Spin conditions in density-matrix bounds: HPF with F–P–H at 135°, (5e, 5o)

The model geometry is Cs, with these bond lengths in Å: P–F 1.62; P–H 1.44. Angle: H–P–F 96°. From there the angle F–P–H is set to 135°. H is the Coulomb Hamiltonian of 5 electrons in the 5 natural orbitals of a ²A″ CASSCF/cc-pVDZ solution, with 10 inner orbitals (8 a′, 2 a″) kept full. This finite model is defined by its integrals in double precision, and its lower bounds say nothing about the continuum.

Orbitals (Cs labels; main atomic weights):
1 (a′): σ(P–F); F 2p 75%, P 3p 19%
2 (a′): σ(P–H); H 1s 49%, P 3p 45%
3 (a″): P 3pπ
4 (a′): σ*(P–H); P 3p 39%, H 1s 32%
5 (a′): σ*(P–F, P–H); P 3p 44%, H 1s 13%, non-valence 31%

The determinant Φ with occupations |22100⟩ and unpaired spins up lies at −440.6883 hartree. E is H's lowest doublet eigenvalue, in millihartree (mEh) from there, and −E will be called the correlation energy. How much does each way of imposing the spin tighten the lower bound, and can the bounds order the doublet and the quartet of this H?

Energy bounds are rounded outwards (lower ones down, upper ones up). The gaps and percentages that follow come from the printed numbers, and are rounded up where marked ≤.

⟨H⟩ is linear in the one- and two-electron density matrices (the moments), so its minimum under conditions that every state obeys is a lower bound, here certified in interval arithmetic. The minimizing moments are called the optimum. With annihilators a, occupations n = a†a and their total N, ⟨B†B⟩ ≥ 0 for any linear combination B of monomials aa (D), a†a† (Q) or a†a (G). For aaa (T1) or a†aa (T2), the three-electron terms cancel in ⟨B†B + BB†⟩ ≥ 0. T2′ is ⟨B†B + CC†⟩ ≥ 0, where C is of type a†aa and B adds single annihilators to it.

Full CI (35 ²A″ functions) gives a state Ψ with the leading weights |22100⟩ 0.971, |20120⟩ 0.011, |02111⟩ 0.0051, |02102⟩ 0.0036, |20111⟩ 0.0033, |02120⟩ 0.0023 and occupations 1.977, 1.967, 1.000, 0.039, 0.017. Ψ proves E ≤ −41.540 and is numerically exact, so a lower bound's gap to that is its own slack. The lowest quartet (⁴A″, led by |21110⟩ 0.959, |21101⟩ 0.027) is at most 331.764 and the lowest sextet (⁶A″, led by |11111⟩ 1.00) is at most 1221.7.

With only ⟨X(N − 5)⟩ = 0, for X = 1 or a†a, every spin is admitted. ⟨X(S_z − 1/2)⟩ = 0 admits every S ≥ 1/2. ⟨S²⟩ = 3/4 can also be put on spin-averaged moments. One can also fix ⟨S²⟩ together with any S_z of the doublet. In the top component, S_z = 1/2, which is Ψ's and has 3 ↑ and 2 ↓ electrons, ⟨S₋S₊⟩ = 3/4 − 1/2×3/2 = 0, so ⟨XS₊⟩ = 0 as well.

Lower bounds on E, with gaps over the correlation energy:
imposed | moments | DQG | DQG+T1 | DQG+T1+T2′ | seconds | ⟨S²⟩ at DQG
no spin | 118 | −43.113 (3.8%) | −41.823 (0.68%) | −41.543 (0.0072%) | 0.03/0.04/0.2 | 0.79
S², averaged | 118 | −42.891 (3.3%) | −41.773 (0.56%) | −41.543 (0.0072%) | 0.04/0.06/0.2 | 0.75
S_z = 1/2 alone | 273 | −41.796 (0.62%) | −41.555 (0.036%) | −41.541 (≤ 0.0025%) | 0.1/0.2/0.8 | 0.75
S², S_z = 1/2, S₊ | 273 | −41.791 (0.60%) | −41.554 (0.034%) | −41.541 (≤ 0.0025%) | 0.07/0.1/0.8 | 0.75

The top component closes 81% of the averaged DQG gap.

Even in the top component, the DQG optimum violates T1, for example on orbitals 1 [σ(P–F)] and 3 [P 3pπ]. For B = a₃↓a₃↑a₁↓ (braces are anticommutators), {B†, B} = n₁↓n₃↑n₃↓ + (1−n₁↓)(1−n₃↑)(1−n₃↓) = 1 − n₁↓ − n₃↑ − n₃↓ + n₁↓n₃↑ + n₁↓n₃↓ + n₃↑n₃↓ has the rounded mean 0.00000 in Ψ, but −0.00016 in that optimum. Alone, this inequality gives E ≥ −41.789, closing 0.8% of the gap.

There too, the DQG optimum violates T2, for example on orbitals 3 [P 3pπ] and 4 [σ*(P–H)]. For B = a†₄↓a₃↓a₃↑, {B†, B} = n₃↑n₃↓(1−n₄↓) + (1−n₃↑)(1−n₃↓)n₄↓ = n₄↓ + n₃↑n₃↓ − n₃↑n₄↓ − n₃↓n₄↓ has the rounded mean 0.00000 in Ψ, but −0.00013 in that optimum. Alone, this inequality gives E ≥ −41.788, closing 1.2% of the gap.

With averaged moments, the DQG optimum violates T1, for example on orbitals 2 [σ(P–H)] and 3 [P 3pπ]. For B = a₃↓a₃↑a₂↑, {B†, B} = n₂↑n₃↑n₃↓ + (1−n₂↑)(1−n₃↑)(1−n₃↓) = 1 − n₂↑ − n₃↑ − n₃↓ + n₂↑n₃↑ + n₂↑n₃↓ + n₃↑n₃↓ has the rounded mean 0.000 in the averaged Ψ, but −0.003 in that optimum.

The quartet is bounded with averaged moments and ⟨S²⟩ = 15/4. With the top component's bounds and the two trial energies, that encloses its height above the doublet.
conditions | quartet ≥ | at least | at most
DQG | 322.37 | 322.37 − (−41.540) = 363.910 | 331.764 − (−41.791) = 373.555
DQG+T1 | 331.445 | 331.445 − (−41.540) = 372.985 | 331.764 − (−41.554) = 373.318
DQG+T1+T2′ | 331.740 | 331.740 − (−41.540) = 373.280 | 331.764 − (−41.541) = 373.305
DQG proves that the doublet is the lower of the two in these orbitals, and the last rung pins the splitting to a width of 0.025, or 0.0067% of the trial energies' difference.